Temple and Lehmann bounds for the Morse potential in the s wave

In the continuum in three dimensions, H = −∇² + V(r) (ħ = 1, mass ½), with V(r) = 80(5e^(−2r) − 2e^(−r)). Bound the lowest level E with ℓ = 0, using N-term polynomials in r times r e^(−0.5r) or in r² times r e^(−0.125r²) as reduced radial functions. Errors are relative to the binding energy.

Bounds are rounded outwards (lower ones down, upper ones up), and Temple's parameter ρ is rounded down. Errors and the gap come from the printed numbers.

Temple's bound, E ≥ ⟨H⟩ − σ²/(ρ − ⟨H⟩) with σ² = ⟨H²⟩ − ⟨H⟩², follows from (H − E)(H − ρ) ≥ 0. It needs a ρ above ⟨H⟩ and no higher than the rest of this sector's spectrum. A validated node count allows ρ = −6.26. For reference, node counting gives −12.250 < E < −12.249. The tables give the N-term Ritz upper bound, that state's variance and Temple bound, and Lehmann's lower bound. Brackets give errors from the middle of the node count's interval.

For u = r e^(−0.5r), Hu/u = 1/r − 0.25 − 160e^(−r) + 400e^(−2r). ⟨1/r⟩ = 1/2 = 0.5, ⟨e^(−r)⟩ = 1/8 = 0.125 and ⟨e^(−2r)⟩ = 1/27 ≈ 0.037037037, so ⟨H⟩ ≈ −4.93519. The square is 1/r² − 0.5/r + 0.0625 − 320e^(−r)/r + 80e^(−r) + 800e^(−2r)/r + 25400e^(−2r) − 128000e^(−3r) + 160000e^(−4r), so ⟨H²⟩ ≈ 0.50 − 0.25 + 0.06 − 40.00 + 10.00 + 44.44 + 940.74 − 2000.00 + 1280.00 ≈ 235.5 and σ² ≈ 211.1. As ⟨H⟩ isn't below ρ, there is no lower bound yet.
With u normalized and ru added, the matrices of 1, H and H² are S ≈ [[1, 3], [3, 12]], H ≈ [[−4.93519, −14.9352], [−14.9352, −39.2469]] and G ≈ [[235.498, 203.428], [203.428, 359.471]]. From the unrounded entries, Ritz's equation is λ² + 2.95267λ − 9.78966 ≈ 0.
N | Ritz | its σ² | its Temple bound | Lehmann
1 | −4.9 (60%) | 211 | none | none
2 | −4.9 (60%) | 205 | none | none
3 | −6.596 (46%) | 68.87 | −212 (1630%) | −169 (1280%)
4 | −8.43 (31%) | 35.9 | −25.0 (104%) | −23.1 (89%)
6 | −10.27 (16%) | 71.4 | −28.1 (129%) | −20.4 (67%)
8 | −10.4 (15%) | 89.2 | −32.0 (161%) | −15.6 (27%)
At N = 8 (60 ms), the Ritz state's innermost 1% of probability carries 79% of σ², and its outermost 1% carries 1%.

For u = r e^(−0.125r²), Hu/u = 0.75 − 0.0625r² − 160e^(−r) + 400e^(−2r). ⟨r²⟩ = 6, ⟨e^(−r)⟩ ≈ 0.15437156 and ⟨e^(−2r)⟩ ≈ 0.041802753, so ⟨H⟩ ≈ −7.60335. The square is 0.5625 − 0.09375r² + 0.00390625r⁴ − 240e^(−r) + 20r²e^(−r) + 26200e^(−2r) − 50r²e^(−2r) − 128000e^(−3r) + 160000e^(−4r), so ⟨H²⟩ ≈ 0.6 − 0.6 + 0.2 − 37.0 + 9.0 + 1095.2 − 3.3 − 2033.2 + 1194.5 ≈ 225.4 and σ² ≈ 167.6. Temple subtracts 167.6/1.343 ≈ 124.8.
Adding r²u gives S ≈ [[1, 6], [6, 60]], H ≈ [[−7.60335, −45.2733], [−45.2733, −299.665]] and G ≈ [[225.44, 475.747], [475.747, 2410.85]]. From the unrounded entries, Ritz's equation is λ² + 8.85776λ + 9.53273 ≈ 0. Lehmann's bound, the best Temple bound in the span, is the root below ρ of det(G − ρH − λ(H − ρS)), here λ² + 97.5408λ − 360.023 ≈ 0.
N | Ritz | its σ² | its Temple bound | Lehmann
1 | −7.6 (38%) | 168 | −133 (986%) | −133 (986%)
2 | −7.6 (38%) | 172 | −136 (1010%) | −101.2 (726%)
3 | −8.487 (31%) | 79.14 | −44.1 (260%) | −20.7 (69%)
4 | −9.6 (22%) | 38.2 | −21.1 (72%) | −14.4 (18%)
6 | −11.1 (9.4%) | 12.6 | −13.8 (13%) | −12.92 (5.5%)
8 | −11.82 (3.5%) | 8.73 | −13.4 (9.4%) | −12.81 (4.6%)
At N = 8 (1.3 s), the Ritz state's innermost 1% of probability carries 42% of σ², and its outermost 1% carries 23%.

With ρ = −6.26, the tables give at best −12.81 ≤ E ≤ −11.82, a gap of 8.1%.